Matching powers in a factorization for a hindered plane rotor

(a) A plane rotor has H = −d²/dθ² + V with V = −13/8 − (17/8) cos 2θ − (1/2) cos 3θ − (1/2) cos 4θ, on 2π-periodic functions and in units of its rotational constant. E₀ is its lowest energy. Choose the factorization so as to cancel as much of V as possible. Does it give E₀ exactly?
(b) As in (a), with V = −2 − (5/2) cos 2θ − cos 3θ − (1/2) cos 4θ.
(c) As in (a), with V = −21/8 − (25/8) cos 2θ − (3/2) cos 3θ − (1/2) cos 4θ.

Bounds are rounded outwards (lower ones down, upper ones up). Percentages come from the rounded numbers as printed.

(a) The ground state has no node, so work among states even in θ. With c = cos θ ∈ [−1, 1], V = −4c⁴ − 2c³ − c²/4 + 3c/2.

For real W(θ), integrating ‖ψ′ + Wψ‖² by parts gives H = A†A + U, with A = d/dθ + W and U = V + W′ − W². As A†A ≥ 0, E₀ ≥ inf U, and a number lies under U if the difference can be written with no negative term. Take W = (ac + b) sin θ, and cancel the coefficients in U of
  c⁴: a² − 4 = 0, take a = 2
  c³: 2ab − 2 = 4b − 2 = 0, so b = 1/2

With W = (2c + 1/2) sin θ,
  W′ = 4c² + c/2 − 2 and W² = −4c⁴ − 2c³ + 15c²/4 + 2c + 1/4
  U = −9/4
is constant. A annihilates χ = exp(−∫W), and χ is smooth and bounded. So E₀ = −9/4 exactly.

For comparison: take ψ = 1 + c + 2c², so that ψ′ = (−4c − 1) sin θ. Averaging over the normalized measure, ⟨cⁿ⁺²⟩/⟨cⁿ⟩ = (n + 1)/(n + 2) and odd moments vanish, so ⟨c²⟩ = 1/2, ⟨c⁴⟩ = 3/8, ⟨c⁶⟩ = 5/16 and ⟨c⁸⟩ = 35/128. Then
  norm = ⟨4c⁴ + 4c³ + 5c² + 2c + 1⟩ = 3/2 + 5/2 + 1 = 5
  kinetic = ⟨−16c⁴ − 8c³ + 15c² + 8c + 1⟩ = −6 + 15/2 + 1 = 5/2
  potential = ⟨−16c⁸ − 24c⁷ − 29c⁶ − 13c⁵ − 13c⁴/4 + 5c³ + 11c²/4 + 3c/2⟩ = −35/8 − 145/16 − 39/32 + 11/8 = −425/32
and E₀ ≤ (5/2 − 425/32)/5 = −69/32 < −2.156. That is too high by 3.8% of the zero-point energy (2.50).

(b) With c = cos θ ∈ [−1, 1], V = −4c⁴ − 4c³ − c² + 3c.

Take W = (ac + b) sin θ, and cancel the coefficients in U of
  c⁴: a² − 4 = 0, take a = 2
  c³: 2ab − 4 = 4b − 4 = 0, so b = 1

With W = (2c + 1) sin θ,
  W′ = 4c² + c − 2 and W² = −4c⁴ − 4c³ + 3c² + 4c + 1
  U = −3
is constant. A annihilates χ = exp(−∫W), and χ is smooth and bounded. So E₀ = −3 exactly.

For comparison: take ψ = 1 + 2c + 4c², so that ψ′ = (−8c − 2) sin θ. Averaging over the normalized measure, ⟨cⁿ⁺²⟩/⟨cⁿ⟩ = (n + 1)/(n + 2) and odd moments vanish, so ⟨c²⟩ = 1/2, ⟨c⁴⟩ = 3/8, ⟨c⁶⟩ = 5/16 and ⟨c⁸⟩ = 35/128. Then
  norm = ⟨16c⁴ + 16c³ + 12c² + 4c + 1⟩ = 6 + 6 + 1 = 13
  kinetic = ⟨−64c⁴ − 32c³ + 60c² + 32c + 4⟩ = −24 + 30 + 4 = 10
  potential = ⟨−64c⁸ − 128c⁷ − 128c⁶ − 32c⁵ + 16c⁴ + 28c³ + 11c² + 3c⟩ = −35/2 − 40 + 6 + 11/2 = −46
and E₀ ≤ (10 − 46)/13 = −36/13 < −2.769. That is too high by 7.7% of the zero-point energy (3.00).

(c) With c = cos θ ∈ [−1, 1], V = −4c⁴ − 6c³ − 9c²/4 + 9c/2.

Take W = (ac + b) sin θ, and cancel the coefficients in U of
  c⁴: a² − 4 = 0, take a = 2
  c³: 2ab − 6 = 4b − 6 = 0, so b = 3/2

With W = (2c + 3/2) sin θ,
  W′ = 4c² + 3c/2 − 2 and W² = −4c⁴ − 6c³ + 7c²/4 + 6c + 9/4
  U = −17/4
is constant. A annihilates χ = exp(−∫W), and χ is smooth and bounded. So E₀ = −17/4 exactly.

For comparison: take ψ = 1 + 5c + 8c², so that ψ′ = (−16c − 5) sin θ. Averaging over the normalized measure, ⟨cⁿ⁺²⟩/⟨cⁿ⟩ = (n + 1)/(n + 2) and odd moments vanish, so ⟨c²⟩ = 1/2, ⟨c⁴⟩ = 3/8, ⟨c⁶⟩ = 5/16 and ⟨c⁸⟩ = 35/128. Then
  norm = ⟨64c⁴ + 80c³ + 41c² + 10c + 1⟩ = 24 + 41/2 + 1 = 91/2
  kinetic = ⟨−256c⁴ − 160c³ + 231c² + 160c + 25⟩ = −96 + 231/2 + 25 = 89/2
  potential = ⟨−256c⁸ − 704c⁷ − 788c⁶ − 178c⁵ + 815c⁴/4 + 156c³ + 171c²/4 + 9c/2⟩ = −70 − 985/4 + 2445/32 + 171/8 = −6991/32
and E₀ ≤ (89/2 − 6991/32)/(91/2) = −5567/1456 < −3.82. That is too high by 12% of the zero-point energy (3.50).